The order of the levels of a linear potential with an exponential centre

In the continuum in three dimensions, H = −∇² + V(r) (ħ = 1, mass ½), with V(r) = r + e^(−r). A level's label starts with its number of radial nodes plus one. In what order do the lowest levels come, and how short a proof does each step have?

Bounds are rounded outwards (lower ones down, upper ones up), and each staircase's heights away from the curve that it bounds, sometimes with an extra margin. Gaps between levels come from the printed numbers.

At a fixed energy ε, the reduced radial function obeys w″ = Qw, with Q = ℓ(ℓ + 1)/r² + (V − ε). By Sturm's theorem its zeros count the sector's levels below ε, and raising Q can only remove zeros. So a staircase above Q can prove that one level is below ε, and a staircase below Q that the next is above. The table lists consecutive levels from a validated integration, with the running number of states, not counting spin. It then gives the uncertified kinetic energy, the gap to the next level, between the middles of their intervals and relative to the lower one's kinetic energy, a separating ε, and the fewest steps found for the two staircases, with at most 60 each and round radii.

level | E between | states | ⟨T⟩ | gap | ε | steps
1s | 2.5873 and 2.5874 | 1 | 0.685 | 133% | 3 | 5 + 2
1p | 3.495 and 3.496 | 4 | 1.04 | 70% | 3.9 | 8 + 6
2s | 4.2273 and 4.2274 | 5 | 1.30 | 7.6% | 4.28 | 47 + 38
1d | 4.3258 and 4.3259 | 10 | 1.36 | 48% | 4.7 | 8 + 10
2p | 4.976 and 4.977 | 13 | 1.58 | 7.7% | 5.06 | 47 + 41
1f | 5.098 and 5.099 | 20 | 1.64 | 32% | 5.3 | 12 + 8
3s | 5.6201 and 5.6202 | 21 | 1.80 | 3.9% | – | none found
2d | 5.6901 and 5.6902 | 26 | 1.84 | 7.3% | 5.78 | 42 + 33
1g | 5.824 and 5.825 | 35 | 1.90 | – | – | –

Three of these pairs of staircases are written out below. On a step of height ±k², let a be k times its length. Then y = w′/w becomes k(y + k tanh a)/(k + y tanh a) for +k², and k(y − k tan a)/(k + y tan a) for −k². w starts at zero, and the last step adds a zero if it's entered with y < −k. A wall is an infinitely high step, which starts w at zero or ends the count. Each row gives the radius where a step ends, its height (proved in interval arithmetic), a, the new y and the zeros so far. The proof itself uses unrounded a and y.

For 1p < 3.9, Q = 2/r² − 3.9 + r + e^(−r), and a staircase above Q must give at least one zero:
r | height | a | y | zeros
0.46 | wall | – | ∞ | 0
0.85 | 6.65 | 1.006 | 3.375 | 0
1.25 | 0.15 | 0.1549 | 1.468 | 0
2.4 | −1.06 | 1.184 | −0.2354 | 0
2.95 | −0.66 | 0.4468 | −0.7253 | 0
3.7 | −0.02 | 0.1061 | −1.631 | 0
5.7 | 1.87 | 2.735 | 1.505 | 1
∞ | wall | – | – | 1

For 2s > 3.9, Q = −3.9 + r + e^(−r), and a staircase below Q must give at most one zero:
r | height | a | y | zeros
2.2 | −2.91 | 3.753 | 2.434 | 1
2.8 | −1.59 | 0.7566 | 0.4407 | 1
3.3 | −1.04 | 0.5099 | −0.1044 | 1
3.8 | −0.57 | 0.3775 | −0.4272 | 1
4.5 | −0.08 | 0.1980 | −0.6943 | 1
∞ | 0.61 | – | k ≈ 0.7810 | 1

For 1d < 4.7, Q = 6/r² − 4.7 + r + e^(−r), and a staircase above Q must give at least one zero:
r | height | a | y | zeros
0.88 | wall | – | ∞ | 0
1.4 | 4.35 | 1.085 | 2.624 | 0
1.85 | 0.01 | 0.04500 | 1.206 | 0
3.1 | −0.93 | 1.205 | −0.3082 | 0
3.7 | −0.53 | 0.4368 | −0.8077 | 0
4.4 | 0.03 | 0.1212 | −1.799 | 0
6.3 | 1.76 | 2.521 | 1.445 | 1
∞ | wall | – | – | 1

For 2p > 4.7, Q = 2/r² − 4.7 + r + e^(−r), and a staircase below Q must give at most one zero:
r | height | a | y | zeros
0.49 | 4.73 | 1.066 | 2.761 | 0
0.76 | −0.01 | 0.02700 | 1.580 | 0
1.05 | −1.49 | 0.3540 | 0.7636 | 0
3 | −2.13 | 2.846 | 1.437 | 1
3.5 | −1.43 | 0.5979 | 0.3424 | 1
3.9 | −1.01 | 0.4020 | −0.07411 | 1
4.3 | −0.65 | 0.3225 | −0.3544 | 1
4.8 | −0.28 | 0.2646 | −0.6081 | 1
5.5 | 0.19 | 0.3051 | −0.8160 | 1
∞ | 0.87 | – | k ≈ 0.9327 | 1

For 1f < 5.3, Q = 12/r² − 5.3 + r + e^(−r), and a staircase above Q must give at least one zero:
r | height | a | y | zeros
1.05 | wall | – | ∞ | 0
1.55 | 6.985 | 1.321 | 3.048 | 0
1.9 | 1.458 | 0.4226 | 1.758 | 0
2.2 | 0.074 | 0.08161 | 1.167 | 0
2.55 | −0.509 | 0.2497 | 0.6948 | 0
3.4 | −0.826 | 0.7725 | −0.1094 | 0
3.8 | −0.646 | 0.3215 | −0.3950 | 0
4.2 | −0.404 | 0.2542 | −0.6680 | 0
4.7 | −0.047 | 0.1084 | −1.041 | 0
5.3 | 0.433 | 0.3948 | −1.953 | 0
7.1 | 2.039 | 2.570 | 1.540 | 1
∞ | wall | – | – | 1

For 3s > 5.3, Q = −5.3 + r + e^(−r), and a staircase below Q must give at most two zeros:
r | height | a | y | zeros
1.85 | −4.31 | 3.841 | 2.469 | 1
2.4 | −3.3 | 0.9991 | −0.1139 | 1
3.7 | −2.81 | 2.179 | 2.089 | 2
4.2 | −1.58 | 0.6285 | 0.5324 | 2
4.7 | −1.09 | 0.5220 | −0.05273 | 2
5.2 | −0.6 | 0.3873 | −0.3792 | 2
6 | −0.1 | 0.2530 | −0.6681 | 2
∞ | 0.7 | – | k ≈ 0.8367 | 2